A lower bound worked in full for the 1-hydroxyallyl radical (H₂CCHCHOH) with its C2–C3–O–H5 dihedral at 90°, (3e, 3o)

The model geometry is planar Cs, with these bond lengths in Å: C1–C2 1.37; C2–C3 1.38; C3–O 1.35; C1–H1 1.07; C1–H2 1.07; C2–H3 1.09; C3–H4 1.08; O–H5 0.97. Angles: C3–C2–C1 125°, O–C3–C2 125°, H3–C2–C1 118°, H1–C1–C2 121°, H2–C1–C2 121°, H4–C3–C2 123°, H5–O–C3 110°. Dihedrals: O–C3–C2–C1 180°, C3–C2–C1–H1 0°, H5–O–C3–C2 0°. From there the two halves turn rigidly about C3–O, until the dihedral C2–C3–O–H5 is 90°. H is the Coulomb Hamiltonian of 3 electrons in the 3 natural orbitals of a doublet CASSCF/6-31G solution, with 14 inner orbitals kept full.

Orbitals (main atomic weights):
1: π(C–C); C2 2p 50%, C1 2p 26%
2: nonbonding; C1 2p 48%, C3 2p 47%
3: π*(C–C); C2 2p 49%, C1 2p 25%

With E_pq = Σ_σ a†_pσ a_qσ, and leaving out the constant energy of the nuclei and inner orbitals, H = Σ h_pq E_pq + ½ Σ (pq|rs)(E_pq E_rs − δ_qr E_ps). The integrals below, rounded to whole millihartrees (mEh), define this finite model, whose lower bounds say nothing about the continuum. Those not related to them by permutation symmetry are zero.
h₁₁ = −1123, h₂₂ = −883, h₃₃ = −749, h₁₂ = −4, h₁₃ = 63, h₂₃ = −9
(11|11) = 406, (22|22) = 382, (33|33) = 426, (11|22) = 349, (11|33) = 408, (22|33) = 359
(12|12) = 98, (13|13) = 95, (23|23) = 101
(11|12) = 3, (11|13) = −53, (11|23) = 5, (12|13) = 3, (12|22) = −2, (12|23) = 95, (12|33) = −2, (13|22) = 39, (13|23) = −1, (13|33) = −51, (22|23) = −4

Enclose its lowest doublet energy E by a trial state and a certificate short enough to check.

Energy bounds are rounded outwards (lower ones down, upper ones up), and floors on eigenvalues and the certificate's constant are rounded down. Gaps come from the printed energies.

The determinant Φ with occupations |210⟩ has E₀ = 2h₁₁ + h₂₂ + (11|11) + 2(11|22) − (12|12) = −2123. These orthogonal functions have its spin:
E₃₂E₂₁Φ, with squared norm 2 and coupling to Φ h₁₃ + (11|13) + (12|23) + (13|22) = 144
E₃₁²Φ/2, with coupling to Φ (13|13) = 95, lies −2h₁₁ + 2h₃₃ − (11|11) + (33|33) − 2(11|22) + 2(22|33) + (12|12) − (23|23) = 785 above it
On Φ and these, H − E₀ has the lower triangle [0; 144, 977; 95, −139, 785]. The coefficients 1, −0.16, −0.14 give E ≤ −2123 − 38.51/1.0708 ≤ −2158.96. Full CI, which is numerically exact, gives E ≤ −2166.524, so the correlation energy E₀ − E is 43.524 mEh.

On 3 electrons, H is a sum over pairs of K = (h + h′)/2 + v, where h and h′ act on the pair's two electrons and v is their repulsion. A doublet has on average 1.5 singlet and 1.5 triplet pairs. Each costs at least K's lowest eigenvalue for its spin (the D condition). The normalized pair 11 has 2×(−1123)/2 + 406 = −717.0, and 12 has (−1123 − 883)/2 + 349 ± 98. Here are K's blocks, as rounded lower triangles, each with a floor on its eigenvalues that was proved by exact elimination.
Singlet 11, 12, 13, 22, 23, 33: [−717.0; 1.4, −556.0; −30.4, 3.5, −433.0; 98.0, −5.7, 134.4, −501.0; 4.2, 165.5, −5.0, −12.0, −356.0; 95.0, −1.4, −27.6, 101.0, −6.4, −323.0] ≥ −777.4
Triplet 12, 13, 23: [−752.0; −2.5, −623.0; 24.5, −3.0, −558.0] ≥ −755.1
So E ≥ −1.5×777.4 − 1.5×755.1 ≥ −2298.8, a gap of 304% of the correlation energy.

Holes give the Q condition. The full shell has the Fock elements F₁₁ = −1123 + 406 + 2×349 − 98 + 2×408 − 95 = 604, F₂₂ = −883 + 382 + 2×349 − 98 + 2×359 − 101 = 716, F₃₃ = −749 + 426 + 2×408 − 95 + 2×359 − 101 = 1015, F₁₂ = −6, F₁₃ = −58 and F₂₃ = −6, and the energy tr(h + F) = −420. Its 3 holes have −F for h and the same repulsion, and form 1.5 singlet and 1.5 triplet pairs.
Singlet 11, 12, 13, 22, 23, 33: [−198.0; 8.5, −213.0; −33.9, 11.0, −306.5; 98.0, 1.4, 134.4, −334.0; 4.2, 163.0, 0, −1.4, −405.5; 95.0, −1.4, −31.1, 101.0, 4.2, −589.0] ≥ −646.3
Triplet 12, 13, 23: [−409.0; 5.0, −496.5; 27.0, 2.0, −607.5] ≥ −611.2
So E ≥ −420 − 1.5×646.3 − 1.5×611.2 ≥ −2306.3, a gap of 321%.

Subtracting squares first does better. Let γ_pq = ⟨E_pq⟩ and Γ_pq,rs = Σ_στ ⟨a†_pσ a†_qτ a_sτ a_rσ⟩ = Γ_qp,sr = Γ_rs,pq in a real state, so that ⟨H⟩ = Σ h_pq γ_pq + ½ Σ (pr|qs) Γ_pq,rs. ‖B‖² is ⟨B†B⟩ summed over any spin components, and P†_pq = a†_p↑a†_q↓ + a†_q↑a†_p↓ (one term if p = q).
s₁ = ‖P†₁₂ + 0.3P†₂₃ + 0.03P†₁₃‖² = 2.1818 − 1.0009γ₁₁ − 1.09γ₂₂ − 0.0909γ₃₃ − 0.018γ₁₂ − 0.6γ₁₃ − 0.06γ₂₃ + Γ₁₂,₁₂ + Γ₁₂,₂₁ + 0.0009Γ₁₃,₁₃ + 0.0009Γ₁₃,₃₁ + 0.09Γ₂₃,₂₃ + 0.09Γ₂₃,₃₂ + 0.06Γ₁₂,₁₃ + 0.6Γ₁₂,₂₃ + 0.06Γ₁₂,₃₁ + 0.6Γ₁₂,₃₂ + 0.018Γ₁₃,₂₃ + 0.018Γ₁₃,₃₂
s₂ = ‖P†₁₁ + 0.58P†₂₂ + 0.19P†₃₃‖² = 1.3725 − γ₁₁ − 0.3364γ₂₂ − 0.0361γ₃₃ + 0.5Γ₁₁,₁₁ + 0.1682Γ₂₂,₂₂ + 0.01805Γ₃₃,₃₃ + 0.58Γ₁₁,₂₂ + 0.19Γ₁₁,₃₃ + 0.1102Γ₂₂,₃₃
s₃ = ‖P†₂₂ − 0.56P†₁₁ − 0.11P†₃₃‖² = 1.3257 − 0.3136γ₁₁ − γ₂₂ − 0.0121γ₃₃ + 0.1568Γ₁₁,₁₁ + 0.5Γ₂₂,₂₂ + 0.00605Γ₃₃,₃₃ − 0.56Γ₁₁,₂₂ + 0.0616Γ₁₁,₃₃ − 0.11Γ₂₂,₃₃
s₄ = ‖P†₁₃ − 0.04P†₂₃ − 0.02P†₁₂‖² = 2.004 − 1.0004γ₁₁ − 0.002γ₂₂ − 1.0016γ₃₃ + 0.08γ₁₂ − 0.0016γ₁₃ + 0.04γ₂₃ + 0.0004Γ₁₂,₁₂ + 0.0004Γ₁₂,₂₁ + Γ₁₃,₁₃ + Γ₁₃,₃₁ + 0.0016Γ₂₃,₂₃ + 0.0016Γ₂₃,₃₂ − 0.04Γ₁₂,₁₃ + 0.0016Γ₁₂,₂₃ − 0.04Γ₁₂,₃₁ + 0.0016Γ₁₂,₃₂ − 0.08Γ₁₃,₂₃ − 0.08Γ₁₃,₃₂

In ⟨H⟩ − 159.9s₁ − 212.4s₂ − 75.2s₃ − 45.9s₄, these coefficients change:
constant: −2.1818×159.9 − 1.3725×212.4 − 1.3257×75.2 − 2.004×45.9 ≥ −832.07
γ₁₁: −1123 + 1.0009×159.9 + 212.4 + 0.3136×75.2 + 1.0004×45.9 ≈ −681.06
γ₂₂: −883 + 1.09×159.9 + 0.3364×212.4 + 75.2 + 0.002×45.9 ≈ −561.97
γ₃₃: −749 + 0.0909×159.9 + 0.0361×212.4 + 0.0121×75.2 + 1.0016×45.9 ≈ −679.91
γ₁₂: −8 + 0.018×159.9 − 0.08×45.9 ≈ −8.79
γ₁₃: 126 + 0.6×159.9 + 0.0016×45.9 ≈ 222.01
γ₂₃: −18 + 0.06×159.9 − 0.04×45.9 ≈ −10.24
Γ₁₁,₁₁: 203 − 0.5×212.4 − 0.1568×75.2 ≈ 85.01
Γ₁₂,₁₂: 349 − 159.9 − 0.0004×45.9 ≈ 189.08
Γ₁₂,₂₁: 98 − 159.9 − 0.0004×45.9 ≈ −61.92
Γ₁₃,₁₃: 408 − 0.0009×159.9 − 45.9 ≈ 361.96
Γ₁₃,₃₁: 95 − 0.0009×159.9 − 45.9 ≈ 48.96
Γ₂₂,₂₂: 191 − 0.1682×212.4 − 0.5×75.2 ≈ 117.67
Γ₂₃,₂₃: 359 − 0.09×159.9 − 0.0016×45.9 ≈ 344.54
Γ₂₃,₃₂: 101 − 0.09×159.9 − 0.0016×45.9 ≈ 86.54
Γ₃₃,₃₃: 213 − 0.01805×212.4 − 0.00605×75.2 ≈ 208.71
Γ₁₁,₂₂: 98 − 0.58×212.4 + 0.56×75.2 = 16.92
Γ₁₁,₃₃: 95 − 0.19×212.4 − 0.0616×75.2 ≈ 50.01
Γ₁₂,₁₃: 10 − 0.06×159.9 + 0.04×45.9 ≈ 2.24
Γ₁₂,₂₃: 190 − 0.6×159.9 − 0.0016×45.9 ≈ 93.99
Γ₁₂,₃₁: 6 − 0.06×159.9 + 0.04×45.9 ≈ −1.76
Γ₁₂,₃₂: 78 − 0.6×159.9 − 0.0016×45.9 ≈ −18.01
Γ₁₃,₂₃: −4 − 0.018×159.9 + 0.08×45.9 ≈ −3.21
Γ₁₃,₃₂: −2 − 0.018×159.9 + 0.08×45.9 ≈ −1.21
Γ₂₂,₃₃: 101 − 0.1102×212.4 + 0.11×75.2 ≈ 85.87
Sharing each, unrounded, among its equal moments gives new integrals, and a new K.
Singlet 11, 12, 13, 22, 23, 33: [−511.04; 1.13, −494.35; 3.54, −2.32, −269.57; 16.92, −5.94, 134.35, −326.62; 4.24, 93.49, −4.40, −9.28, −189.87; 50.01, −1.41, 6.37, 85.87, −3.62, −262.49] ≥ −520.84
Triplet 12, 13, 23: [−370.51; −0.56, −367.48; 0.50, −3.20, −362.94] ≥ −370.62
So E ≥ −832.07 − 1.5×520.84 − 1.5×370.62 = −2169.26, a gap of 6.3%, and with the short trial state −2169.26 ≤ E ≤ −2158.96.

What each square buys, with the weights optimized afresh each time:
square | E ≥ with those up to it | E ≥ with all but it
s₁ | −2211.5 | −2272.7
s₂ | −2174.9 | −2211.5
s₃ | −2171.8 | −2174.7
s₄ | −2169.3 | −2171.8

A semidefinite program over all squares of aa, a†a† and a†a (DQG) certifies −2168.283 (a gap of 4.0%, in 0.01 s). Adding T1 and T2′, the sums of two squares of cubic operators whose three-electron terms cancel, gives −2166.525 (exact but for rounding).